A wire network of nine cells at flux 3/8 per square

· · · 1 · ·
· · · 1 · ·
· · · 2 · 3
· 4 5 2 6 6
7 8 9 · 6 ·

Equal digits mark the unit squares of one cell, and thin wires follow the cells' outlines. With f = 3/8 flux quanta per square, bound the lowest eigenvalue λ of (−i d/ds − a)², where a is the vector potential along a wire and junctions are Kirchhoff. In a superconductor, λ sets the Little–Parks shift of Tc.

Bounds are rounded outwards (lower ones down, upper ones up). Percentages come from the printed bounds.

From the picture's lower left corner, the junctions are at A(3, 3), B(4, 3), C(2, 2), D(3, 2), E(4, 2), F(5, 2), G(6, 2), H(1, 1), I(2, 1), J(3, 1), K(4, 1), L(1, 0), M(2, 0). A ring of length P whose flux is δ from an integer costs at least (2πδ/P)². Share out each wire's kinetic energy among rings:

cells enclosed | wires | P | flux | level | share | share×level ≥
1 | AB AB′ | 6 | 3/4 | π²/144 | 1/2 | 0.0342
3 | FG FG′ | 4 | 3/8 | 9π²/256 | 1/4 | 0.0867
4 | CH CI HI | 4 | 3/8 | 9π²/256 | 1/4 | 0.0867
7 | HL HL′ | 4 | 3/8 | 9π²/256 | 1/4 | 0.0867
9 | IJ IM JM | 4 | 3/8 | 9π²/256 | 1/4 | 0.0867
1, 2 | AB′ AD BE DJ EK JK | 10 | 3/2 | π²/100 | 1/4 | 0.0246
3, 6 | EF EK FG′ GK | 10 | 3/2 | π²/100 | 1/2 | 0.0493
1, 2, 6 | AB′ AD BE DJ EF FG GK JK | 16 | 21/8 | 9π²/4096 | 1/4 | 0.0054
2, 5, 9 | AB AD BE CD CI EK IM JK JM | 10 | 3/2 | π²/100 | 1/4 | 0.0246
2, 4, 5, 6 | AB AD BE CD CH EF FG GK HI IJ JK | 16 | 21/8 | 9π²/4096 | 1/4 | 0.0054
4, 5, 8, 9 | CD CH DJ HL JM LM | 8 | 3/2 | π²/64 | 1/4 | 0.0385
4, 7, 8, 9 | CH CI HL′ IJ JM LM | 10 | 3/2 | π²/100 | 1/4 | 0.0246

No wire's shares may exceed 1 in all, and each wire collects share×level from every ring through it. The phase θ is for later.

wire | cells beside it | ℓ | θ = 2πf∫x dy | share used | cost per probability
AB | 1, 2 | 1 | 0 | 1 | 0.0342 + 0.0246 + 0.0054 = 0.0642
AB′ | 1 | 5 | −3π/2 | 1 | 0.0342 + 0.0246 + 0.0054 = 0.0642
AD | 2 | 1 | −9π/4 | 1 | 0.0246 + 0.0054 + 0.0246 + 0.0054 = 0.0600
BE | 2 | 1 | −3π | 1 | 0.0246 + 0.0054 + 0.0246 + 0.0054 = 0.0600
CD | 5 | 1 | 0 | 3/4 | 0.0246 + 0.0054 + 0.0385 = 0.0685
CH | 4 | 2 | −3π/4 | 1 | 0.0867 + 0.0054 + 0.0385 + 0.0246 = 0.1552
CI | 4, 5 | 1 | −3π/2 | 3/4 | 0.0867 + 0.0246 + 0.0246 = 0.1359
DJ | 2, 5 | 1 | −9π/4 | 3/4 | 0.0246 + 0.0054 + 0.0385 = 0.0685
EF | 6 | 1 | 0 | 1 | 0.0493 + 0.0054 + 0.0054 = 0.0601
EK | 2, 6 | 1 | −3π | 1 | 0.0246 + 0.0493 + 0.0246 = 0.0985
FG | 3, 6 | 1 | 0 | 3/4 | 0.0867 + 0.0054 + 0.0054 = 0.0975
FG′ | 3 | 3 | −3π/4 | 3/4 | 0.0867 + 0.0493 = 0.1360
GK | 6 | 5 | −21π/4 | 1 | 0.0493 + 0.0054 + 0.0054 = 0.0601
HI | 4, 8 | 1 | 0 | 1/2 | 0.0867 + 0.0054 = 0.0921
HL | 7, 8 | 1 | −3π/4 | 1/2 | 0.0867 + 0.0385 = 0.1252
HL′ | 7 | 3 | 0 | 1/2 | 0.0867 + 0.0246 = 0.1113
IJ | 5, 9 | 1 | 0 | 3/4 | 0.0867 + 0.0054 + 0.0246 = 0.1167
IM | 8, 9 | 1 | −3π/2 | 1/2 | 0.0867 + 0.0246 = 0.1113
JK | 2 | 1 | 0 | 1 | 0.0246 + 0.0054 + 0.0246 + 0.0054 = 0.0600
JM | 9 | 2 | −9π/4 | 1 | 0.0867 + 0.0246 + 0.0385 + 0.0246 = 0.1744
LM | 8 | 1 | 0 | 1/2 | 0.0385 + 0.0246 = 0.0631

The cheapest wire bounds the whole, so λ ≥ 0.0600, set by AD, BE and JK. From above, London's trial state has constant modulus. If its phase winds (1, 1, 0, 0, 0, 1, 0, 1, 0) times around the cells, its loop currents 2πj obey Kirchhoff's equations, with lengths as resistances and winding − flux as the source:

6j₁ − j₂ = 1 − 3/4
−j₁ + 6j₂ − j₅ − j₆ = 1 − 3/4
4j₃ − j₆ = −3/8
4j₄ − j₅ − j₈ = −3/8
−j₂ − j₄ + 4j₅ − j₉ = −3/8
−j₂ − j₃ + 8j₆ = 1 − 9/8
4j₇ − j₈ = −3/8
−j₄ − j₇ + 4j₈ − j₉ = 1 − 3/8
−j₅ − j₈ + 4j₉ = −3/8

Thus j ≈ (0.0452, 0.0212, −0.1001, −0.1085, −0.1427, −0.0255, −0.0728, 0.0838, −0.1085), and Σj×(right side) ≈ 0.2719. Times 4π², over the total length 35, this gives λ ≤ 0.3067. The windings (1, 1, 0, 0, 1, 1, 0, 1, 0) give the next-lowest value, 0.3321.

Solving on each wire gives an exact count. The levels below k² number Σ⌊kℓ/π⌋ plus the negative pivots of the Hermitian matrix with diagonal Σ cot kℓ and off-diagonals −Σexp(iθ)/sin kℓ.

Here every kℓ is below π, so only the pivots count.

k | pivots, A to M | count
0.3634 | 5.01, 3.22, 6.38, 4.19, 4.91, 4.17, 1.77, 6.43, 8.05, 6.19, 0.025, 4.96, 0.577 | 0
0.3635 | 5.01, 3.21, 6.38, 4.18, 4.91, 4.17, 1.77, 6.42, 8.04, 6.19, 0.020, 4.96, −0.319 | 1

The count gives 0.132059 ≤ λ ≤ 0.132133. The rings reach 45% of that upper bound, and London's exceeds it by 132%.

The three methods at this and other fields:

flux f | rings' bound, best shares | λ | London's bound | windings
1/20 | 0.0121 | 0.0192 to 0.0193 | 0.0194 | (0, 0, 0, 0, 0, 0, 0, 0, 0)
1/10 | 0.0437 | 0.0758 to 0.0759 | 0.0774 | (0, 0, 0, 0, 0, 0, 0, 0, 0)
1/5 | 0.0614 | 0.130 to 0.131 | 0.224 | (0, 1, 0, 0, 0, 1, 0, 0, 0)
3/10 | 0.0490 | 0.126 to 0.127 | 0.284 | (1, 1, 0, 0, 0, 1, 0, 1, 0)
3/8 | 0.0601 | 0.132059 to 0.132133 | 0.307 | (1, 1, 0, 0, 0, 1, 0, 1, 0)
2/5 | 0.0442 | 0.124 to 0.125 | 0.320 | (1, 1, 0, 0, 1, 1, 0, 1, 0)
1/2 | 0.0428 | 0.0974 to 0.0975 | 0.332 | (1, 1, 0, 1, 0, 2, 1, 0, 1)